Casimir bounds for Mn₉Fe₄ as a polyhedron of 6 quadrilaterals, 2 pentagons and 1 hexagon

Sites 1, 2, 3, 5, 6, 7, 9, 11, 13 are Mn³⁺ (s = 2); sites 4, 8, 10, 12 are Fe³⁺ (s = 5/2). H = Σ J Sᵢ·Sⱼ over 20 bonds (model values, cm⁻¹):
J = 30 on 2–10, 3–4, 4–5, 4–9, 5–8, 7–8, 8–9, 9–10, 9–12, 10–11, 11–12, 12–13
J = 10 on 2–3, 7–13
J = 4 on 1–2, 1–11, 1–13, 3–6, 5–6, 6–7
Bound E₀, the lowest of its 2.5×10⁹ energies, by splitting H into solvable pieces.

Bounds are rounded outwards (lower ones down, upper ones up). Gaps, the slack and its shares come from the printed numbers.

If H is a sum of pieces, E₀ is at least the sum of their lowest eigenvalues. S(A) sums the spins on the sites A, so S(A)² = Σ s(s+1) + 2Σ Sᵢ·Sⱼ. Two such spins of sizes a and b, coupled to c (written a ⊗ b → c), have S(A)·S(B) = [c(c+1) − a(a+1) − b(b+1)]/2. Images are under the 4 symmetries generated by (1 6)(2 3)(4 10)(5 11)(7 13)(8 12) and (1 6)(2 7)(3 13)(4 12)(5 11)(8 10).

Minimizing each bond, E₀ ≥ −6×4×2×(2 + 1) − 2×10×2×(2 + 1) − 12×30×2×(5/2 + 1) = −2784. That would need S₉·S(4,8,10,12) = −4×7 = −28, below its minimum −22.

A star is a site with some of its neighbours. A linear program shares the couplings among stars:
  5 S₉·S(4,8,10,12) ≥ −5×2×(10 + 1) = −110
  4 S₂·S(1,3,10) ≥ −4×2×(13/2 + 1) = −60; likewise S₃·S(2,4,6), S₇·S(6,8,13) and S₁₃·S(1,7,12)
  25 S₄·S(3,5,9) ≥ −25×(5/2)×(6 + 1) = −437.5; likewise S₈·S(5,7,9), S₁₀·S(2,9,11) and S₁₂·S(9,11,13)
  4 S₅·S(4,6,8) ≥ −4×2×(7 + 1) = −64; likewise S₁₁·S(1,10,12)
  S₂·S(3,10) ≥ −2×(9/2 + 1) = −11; likewise S₃·S(2,4), S₇·S(8,13) and S₁₃·S(7,12)
  S₅·S(4,8) ≥ −2×(5 + 1) = −12; likewise S₁₁·S(10,12)
Pairs in several pieces get their full J: 2×4 + 2×1 = 10 on 2–3; 25 + 4 + 1 = 30 on 2–10, 4–5; 25 + 5 = 30 on 4–9 (and pairs equivalent by symmetry). So E₀ ≥ −110 − 4×60 − 4×437.5 − 2×64 − 4×11 − 2×12 = −2296. Bicliques such as S(1,10)·S(2,11) gain nothing.

S(A)², S(B)² and S(A)·S(B) commute, so mixed pieces are solvable too, bonded or not:
  −2.4 S(2,3)·S(4,5,9) + 1.3 S(2,3)² + 0.8 S(4,5,9)² is least at 0 ⊗ 1/2 → 1/2: −2.4×0 + 1.3×0 + 0.8×0.75 = 0.6 [4 images]
  −3 S₉·S(2,3,4,5) + 1.2 S(2,3,4,5)² is least at 2 ⊗ 5/2 → 9/2: −3×5 + 1.2×8.75 = −4.5 [4 images]
  5.4 S₉·S(4,8,10,12) ≥ −5.4×2×(10 + 1) = −118.8
  26 S₄·S(3,5,9) + 5.4 S(3,5,9)² is least at 5/2 ⊗ 6 → 7/2: 26×(−17.5) + 5.4×42 = −228.2 [4 images]
  4 S₂·S(1,10) ≥ −4×2×(9/2 + 1) = −44; likewise S₃·S(4,6), S₇·S(6,8) and S₁₃·S(1,12)
  4 S₁·S₁₁ ≥ −4×2×(2 + 1) = −24; likewise S₅·S₆
  −10.8 S₂·S₁₁ ≥ −10.8×2×2 = −43.2; likewise S₃·S₅, S₅·S₇ and S₁₁·S₁₃
  −18.8 S₅·S₉ ≥ −18.8×2×2 = −75.2; likewise S₉·S₁₁
Pairs in several pieces get their full J: 2×2.6 + 2×2.4 = 10 on 2–3; 2.4 − 2.4 = 0 on 2–4, 2–5; 10.8 − 2×2.4 − 2×3 = 0 on 2–9; 26 + 4 + 2.4 − 2.4 = 30 on 2–10; 10.8 + 2.4 − 2.4 − 10.8 = 0 on 2–11; 26 + 2.4 + 1.6 = 30 on 4–5; 26 + 5.4 + 1.6 − 3 = 30 on 4–9; 2×10.8 + 2×1.6 − 2×3 − 18.8 = 0 on 5–9 (and pairs equivalent by symmetry). Subtract the squares' s(s+1) terms, 96×6 + 8×8.75 = 646. So E₀ ≥ 4×0.6 − 4×4.5 − 118.8 − 4×228.2 − 4×44 − 2×24 − 4×43.2 − 2×75.2 − 646 = −2240.4.

Any state's mean energy bounds E₀ from above. A collinear state with 2, 3, 5, 7, 9, 11, 13 down frustrates 2–3, 7–13 and gives −12×150 − 6×16 + 2×40 = −1816. In a coupled state Sᵢ acts as gᵢS(A) (projection theorem), with g = 1 at first. Joining A to B adds the energy K times the product S(A)·S(B), where K = Σ J gᵢgⱼ over the bonds between them:
  Align S(1,4,6) to 13/2: g = 4/13 for s = 2 and 5/13 for s = 5/2.
  Align S(2,9,11,13) to 8: g = 1/4.
  Align S(5,7) to 4: g = 1/2.
  Align S(10,12) to 5: g = 1/2.
  S(2,9,11,13) with S(10,12), 8 ⊗ 5 → 3: product (12 − 72 − 30)/2 = −45, K = 6×30×(1/4)×(1/2) = 22.5, energy −1012.5; g scales by (72 − 45)/12 = 9/4 and −5/4.
  S(1,4,6) with S₃, 13/2 ⊗ 2 → 9/2: product (24.75 − 48.75 − 6)/2 = −15, K = 30×(5/13) + 4×(4/13) = 166/13, energy −2490/13; g scales by (48.75 − 15)/24.75 = 15/11 and −4/11.
  S(1,3,4,6) with S₈, 9/2 ⊗ 5/2 → 7: product (56 − 24.75 − 8.75)/2 = 11.25, K = 0, energy 0; g scales by (24.75 + 11.25)/56 = 9/14 and 5/14.
  S(1,3,4,6,8) with S(5,7), 7 ⊗ 4 → 3: product (12 − 56 − 20)/2 = −32, K = 30×(675/2002)×(1/2) + 2×4×(270/1001)×(1/2) + 2×30×(5/14)×(1/2) = 2595/154, energy −41520/77; g scales by (56 − 32)/12 = 2 and −1.
  S(1,3…8) with S(2,9…13), 3 ⊗ 3 → 0: product (0 − 12 − 12)/2 = −12, K = 3×4×(540/1001)×(9/16) + 10×(−36/77)×(9/16) + 30×(9/16)×(675/1001) + 10×(−1/2)×(9/16) + 30×(9/16)×(5/7) = 346455/16016, energy −1039365/4004.
So E₀ ≤ −1012.5 − 2490/13 − 41520/77 − 1039365/4004 = −88125/44, with S = 0.

method | certified E₀ | relative gap to −2077.1
20 bonds | ≥ −2784.0 | 34%
+ 59 stars | ≥ −2296.0 | 11%
+ 6 bicliques | ≥ −2296.0 | 11%
25 pieces as above | ≥ −2240.4 | 7.9%
best mixed pieces found on pairs, ≤ 6 connected sites, stars or bicliques (0.3 s) | ≥ −2208.3 | 6.3%
SDP, ⟨O†O⟩ ≥ 0 for O linear in the spins (26 moments, <0.1 s) | ≥ −2633.7 | 27%
SDP, O quadratic (859 moments, 0.9 s) | ≥ −2086.0 | 0.43%
collinear | ≤ −1816.0 | 13%
coupled | ≤ −2002.8 | 3.6%
matrix-product state (80 multiplets kept, S = 0, 3 s) | ≤ −2077.1 | 0

Uncertified ⟨Sᵢ·Sⱼ⟩, averaged over images, in the matrix-product state (coupled state in brackets): −4.67 (−4.05) on 1–2, −4.20 (−3.98) on 1–11, 2.58 (3.27) on 2–3, −6.07 (−5.68) on 2–10, −5.67 (−5.59) on 4–5, −5.10 (−5.16) on 4–9. The last split's slack, −2077.1 + 2240.4 = 163.3, divides among its pieces by how far their means in that state (from unrounded correlations) exceed their minima:
piece | mean | minimum | share with images
−2.4 S(2,3)·S(4,5,9) + 1.3 S(2,3)² + 0.8 S(4,5,9)² | 17.7 | 0.6 | 42%
26 S₄·S(3,5,9) + 5.4 S(3,5,9)² | −220.7 | −228.2 | 18%
−3 S₉·S(2,3,4,5) + 1.2 S(2,3,4,5)² | 0.9 | −4.5 | 13%
4 S₁·S₁₁ | −16.8 | −24 | 9%
−18.8 S₅·S₉ | −70.3 | −75.2 | 6%
5.4 S₉·S(4,8,10,12) | −110.1 | −118.8 | 5%
−10.8 S₂·S₁₁ | −41.5 | −43.2 | 4%
4 S₂·S(1,10) | −43.0 | −44 | 2%
Rounding makes the shares total 99%.